Weighted clusters for the SU(4) Heisenberg model on the square-octagon lattice, J = (1, 1)

SU(4) spins, each with four colours, sit on the infinite square-octagon lattice (4.8²). Its 2D cell has four sites (A1 to A4), and A4(0,−1) is A4 shifted by (0,−1) cells. Each cell's six bonds form two symmetry classes:
class 1, J₁ = 1: A1–A2, A1–A3, A2–A4, A3–A4 (making squares)
class 2, J₂ = 1: A1–A4(0,−1), A2–A3(1,0) (making dimers)
H = Σ J Pᵢⱼ counts each bond once. Pᵢⱼ swaps two sites' colours. Bound the ground-state energy per site, e.

Bounds are rounded outwards (lower ones down, upper ones up), and a tiny safety margin can shift even round values. Unless stated otherwise, gaps and percentages come from the printed numbers.

Let p₁, p₂ be the means of ⟨P⟩ over each class. Then e = p₁ + 0.5 p₂. The contents of Young diagrams with at most four rows show p₁ ≥ −1 on a bond and p₂ ≥ −1 on a bond. Multiplying by 1 and 0.5 and summing gives e ≥ −1.5000.

Any state bounds e from above. These repeat a unit along the given cell vectors, perhaps with commuting or disjoint gates on top, so that interval arithmetic can evaluate them on the infinite lattice.
optimized unit | repeated by | e ≤
four unentangled spins | (1,0) (0,1) | 10⁻⁶
one 8-site cluster | (1,0) (0,2) | −0.9001
one 8-site cluster joined by three 2-site gates | (1,0) (0,2) | −0.9001

For Anderson's cluster bound, spread one cell's total couplings, 4 for p₁ and 2 for p₂, over the matching terms in a cluster, to make an operator W. Averaged over its symmetry copies, ⟨W⟩ = 4e in the ground state, so e ≥ λ/4 for its lowest eigenvalue λ. The weights can be tuned, and other terms added with weights that cancel over equivalent places, since neither changes that average. These are five of 32 clusters tried with tuned weights, each the best trade-off of bound and simplicity in its size range, except IV, picked as a weaker contrast:
I, A1 with its three neighbours and one further site: A1, A4(0,−1), A2, A3, A4
II, A1 with its three neighbours and three further sites: A1, A4(0,−1), A2, A3, A4, A2(−1,0), A3(1,0)
III, a class-1 square with its four neighbours: A1, A2, A4, A3, A1(0,1), A2(−1,0), A3(1,0), A4(0,−1)
IV, an octagon: A1, A2, A3(1,0), A1(1,0), A4(1,−1), A3(1,−1), A2(0,−1), A4(0,−1)
V, A1 with its three neighbours and six further sites: A1, A4(0,−1), A2, A3, A4, A1(0,1), A2(−1,0), A3(1,0), A2(0,−1), A3(0,−1)

The table has certified lower bounds on e, with the number of free weights in brackets. The gap is from a row's best bound to the best trial state's energy, relative to 1.2751, that state's depth below the infinite-temperature energy 0.375.
cluster | sites | bonds by class | equal weights | tuned weights | added pair terms | added three-site terms | gap | seconds
I | 5 | 4+1 | −1.2259 | −1.2127 (1) | −1.1546 (2) | −1.1546 (4) | 20% | 0.1
II | 7 | 4+3 | −1.0805 | −1.0776 (2) | −1.0699 (6) | −1.0699 (17) | 13% | 0.4
III | 8 | 4+4 | −1.0699 | none free | none free | none free | 13% | 0.1
IV | 8 | 4+4 | −1.3218 | none free | none free | none free | 33% | 0.1
V | 10 | 6+4 | −1.1080 | −1.0386 (4) | −1.0286 (14) | not run | 10% | 5
On V, tuned weights close 33% of the gap from −1.1080 and added pair terms 4.8%. The 7 sites of II beat the 8 of IV by 0.2519.

Number the sites of V from 1 to 10. Each row's terms share its weight evenly.
for | terms | equal weight | mean in a ground state of that W | tuned weight
p₁ | 1–3, 1–4 | 4/3 | −0.584 | 2.1
p₁ | 2–9, 2–10 | 4/3 | −0.978 | 0.3
p₁ | 3–5, 4–5 | 4/3 | −0.645 | 1.6
p₂ | 1–2 | 0.5 | −0.494 | 0.7
p₂ | 3–8, 4–7 | 1 | −0.812 | 0.9
p₂ | 5–6 | 0.5 | −0.859 | 0.4
Equal weights let p₁ be −0.978 on 2–9 but −0.584 on the equivalent 1–3. Tuning gives these two terms the weights 0.15 and 1.1, and both means become −0.765 in a mixture of the tuned W's lowest states. For the Young diagrams [3,3,2,2], [4,2,2,2], [3,3,3,1], [4,3,2,1], [5,2,2,1], W's lowest levels are −4.1554, −4.1106, −4.0463, −4.0428, −3.9351, and no other sector goes below the least of them. With these rounded weights, interval Cholesky factorization proves W ≥ −4.1555, so e ≥ −1.0389. The table's −1.0386 comes from a separate certificate, with the weights tuned to seven decimals.

That optimum still tells apart operators that the lattice makes equivalent. Added terms equalize the sets (a), (b) and (c) in turn, each the best of up to four tried, using five of the ten further free weights.
set | added terms | mean just before its turn | weight
(a) | P on 1–5 | −0.389 | 0.165
(a) | P on 3–4 | −0.395 | 0.002
(a) | P on 9–10 | −1.000 | −0.167
(b) | P on 2–7, 2–8 | 0.162 | 0.031
(b) | P on 6–7, 6–8 | −0.202 | −0.031
(c) | P on 1–6 | 0.607 | 0.111
(c) | P on 2–5 | 0.574 | −0.118
(c) | P on 3–7, 4–8 | 0.591 | 0.007
The six earlier weights are now 1.681, 0.921, 1.398, 0.833, 0.786, 0.381. With this rounding, W ≥ −4.1156, so e ≥ −1.0289, a gain of 0.01. With unrounded weights, the three steps bring 77%, 18% and 5% of the gain. The table's −1.0286 comes from a separate certificate, with all 14 free weights tuned to seven decimals.

The best lower bound is the table's entry for V with added pair terms, whose certificate isn't printed. So −1.0286 ≤ e ≤ −0.9001, which is 0.9001 to 1.0286 below the unentangled state's 0. Diagonalizing 8 sites with periods (1,1) (1,−1) gives an uncertified −1.0699, which the lower bound rules out for the infinite lattice.
uncertified mean | optimum of cluster V | best trial state | difference × coefficient in e
p₁ | −0.7993 | −0.9740 | −0.1747
p₂ | −0.4584 | 0.1476 | 0.3030
The last column adds up to 0.1283, which differs from cluster V's gap of 0.1285 owing to rounding.

Reusing cluster III, without added terms, at other values of J₂ gives these bounds, beside its uncertified means:
J₂ | e ≥ | p₁ | p₂
0.25 | −0.9771 | −0.99 | 0.11
0.5 | −0.9735 | −0.96 | −0.07
0.75 | −1.0001 | −0.86 | −0.38
1.25 | −1.1705 | −0.63 | −0.87
1.5 | −1.2837 | −0.59 | −0.93
2 | −1.5226 | −0.55 | −0.97
Used as a trial state at another J₂, the original ground state has energy e + (0.5 p₂)(J₂ − 1), which can't be below that row's bound. Since e ≤ −0.9001, J₂ = 0.25 gives p₂ ≤ (−0.9771 + 0.9001)/(−0.375) ≤ 0.206.